Grand potential of free fermions on the square–hexagon–dodecagon lattice with two types of bond at T = 1

The infinite square–hexagon–dodecagon lattice has sites A to L in each cell (r₁,r₂). With a bare letter meaning cell 0, the bonds of type 1 are the translates of A–B, A–C, B–D, C–D, E–G, E–H, F–I, F–J, G–K, H–K, I–L and J–L; those of type 2 are the translates of A–L(0,−1), B–K(1,−1), C–E, D–F, G–J(−1,0) and H–I. Spinless fermions hop with the one-particle matrix h, whose elements are −2 on type 1 and −1 on type 2, with site energies 2 measured from the chemical potential. With Boltzmann's constant 1, bound W = 1 − T ln 2 − Ω, where Ω is the grand potential per site.

Bounds are rounded outwards (lower ones down, upper ones up), and the gaps between them come from the printed numbers.

Over h's eigenvalues ε, Ω = ⟨ε⟩/2 − T⟨ln 2cosh(ε/2T)⟩. So W is the mean of g(x) = ln cosh((1/2)√x) over the spectrum of x = h². As a sum of T ln(1 + x/ν²) over Matsubara frequencies ν, g has derivatives of alternating sign. The largest absolute row sum of h is 7, so x ≤ 49.

Summing the squares in a row of hᵏ gives the diagonal of h²ᵏ.
h²: 3×2² + 1² = 13; h⁴: 13² + 3×8² + 4² + 4×2² = 393; h⁶: 62² + 2×60² + 48² + 29² + 4×12² + 2×8² + 6² + 3×4² + 2² = 14981.

For k = 0, 1, …, the moments mₖ = ⟨xᵏ⟩ begin 1, 13, 393, 14981, 605713, 25151293, 1064657561, 45797801013. The means of (49 − x)xᵏ begin 36, 244, 4276, 128356, 4528644, 167755796.

A Gauss, Radau or Lobatto rule replaces the spectrum by a few weighted nodes with the same moments up to order K, fixing none, one or both ends of x's range as nodes. The others are the roots of a polynomial that is orthogonal under the weight which vanishes at those ends. The rule integrates a Hermite interpolant of g, whose remainder has one sign, so rules with a node at 0 give lower bounds and the others upper bounds.
K = 1: Lobatto gives (36/49) g(0) + (13/49) g(49), so W ≥ 0.744.
   Gauss gives g(13), so W ≤ 1.137.
K = 2: Radau gives (224/393) g(0) + (169/393) g(393/13), so W ≥ 0.885.
   Radau gives (81/95) g(61/9) + (14/95) g(49) ≈ 0.580 + 0.414, so W ≤ 0.994.
K = 3: Lobatto gives 0.4505 g(0) + 0.4424 g(1069/61) + 0.1071 g(49) ≈ 0 + 0.6260 + 0.3007, so W ≥ 0.926.
   Gauss, from the roots of 14x² − 617x + 2519, gives 0.7584 g(4.553) + 0.24158 g(39.518) ≈ 0.3683 + 0.5923, so W ≤ 0.961.
K = 4: Radau, from the roots of 2519x² − 124171x + 850928, gives 0.26638 g(0) + 0.52153 g(8.2254) + 0.21209 g(41.068) ≈ 0 + 0.4152 + 0.5329, so W ≥ 0.9481.
   Radau, from the roots of 1475x² − 55898x + 203667, gives 0.728855 g(4.0836) + 0.214823 g(33.8134) + 0.0563222 g(49) ≈ 0.32195 + 0.47633 + 0.15814, so W ≤ 0.9565.
K = 5: Lobatto, from the roots of 203667x² − 8689670x + 45144047, gives 0.1699 g(0) + 0.5862 g(6.054) + 0.20194 g(36.612) + 0.04200 g(49) ≈ 0 + 0.3629 + 0.4714 + 0.1179, so W ≥ 0.9522.
   Gauss, from the roots of 14167x³ − 1008145x² + 18439005x − 55741907, gives 0.69810 g(3.7522) + 0.13998 g(24.356) + 0.161923 g(43.0530) ≈ 0.28624 + 0.24939 + 0.41922, so W ≤ 0.9549.

Gaps are relative to the last row's midpoint, W ≈ 0.953, and some odd K are skipped.
K | W ≥ | W ≤ | gap/W
6 | 0.95301 | 0.95396 | 0.10%
7 | 0.95321 | 0.95354 | 0.035%
8 | 0.95338 | 0.95349 | 0.012%
10 | 0.9534613 | 0.9534706 | 0.00098%
12 | 0.9534640 | 0.9534654 | 0.00015%
13 | 0.95346480 | 0.95346517 | 3.9×10⁻⁵%
These rules and 20 exact moments took 0.7 s. The high-temperature series begins with about 1.625 − 2.047 + 5.202 − 15.96 ≈ −11.18, with growing terms. Over a range of T, K = 8 gives:
T | W ≥ | W ≤
4 | 0.378540 | 0.378541
2 | 0.650508 | 0.650509
1 | 0.95338 | 0.95349
1/2 | 1.2026 | 1.2057
1/4 | 1.355 | 1.369

The derivatives of ½√x tanh(√x/2T) and of √x alternate too. At K = 13, the first gives the energy −0.3691569 ≤ ⟨H − μN⟩ ≤ −0.3691524 per site, hence for the entropy s = (⟨H − μN⟩ − Ω)/T, 0.2774550 ≤ s ≤ 0.2774600. The second gives −0.5395 ≤ Ω ≤ −0.5351 at T = 0.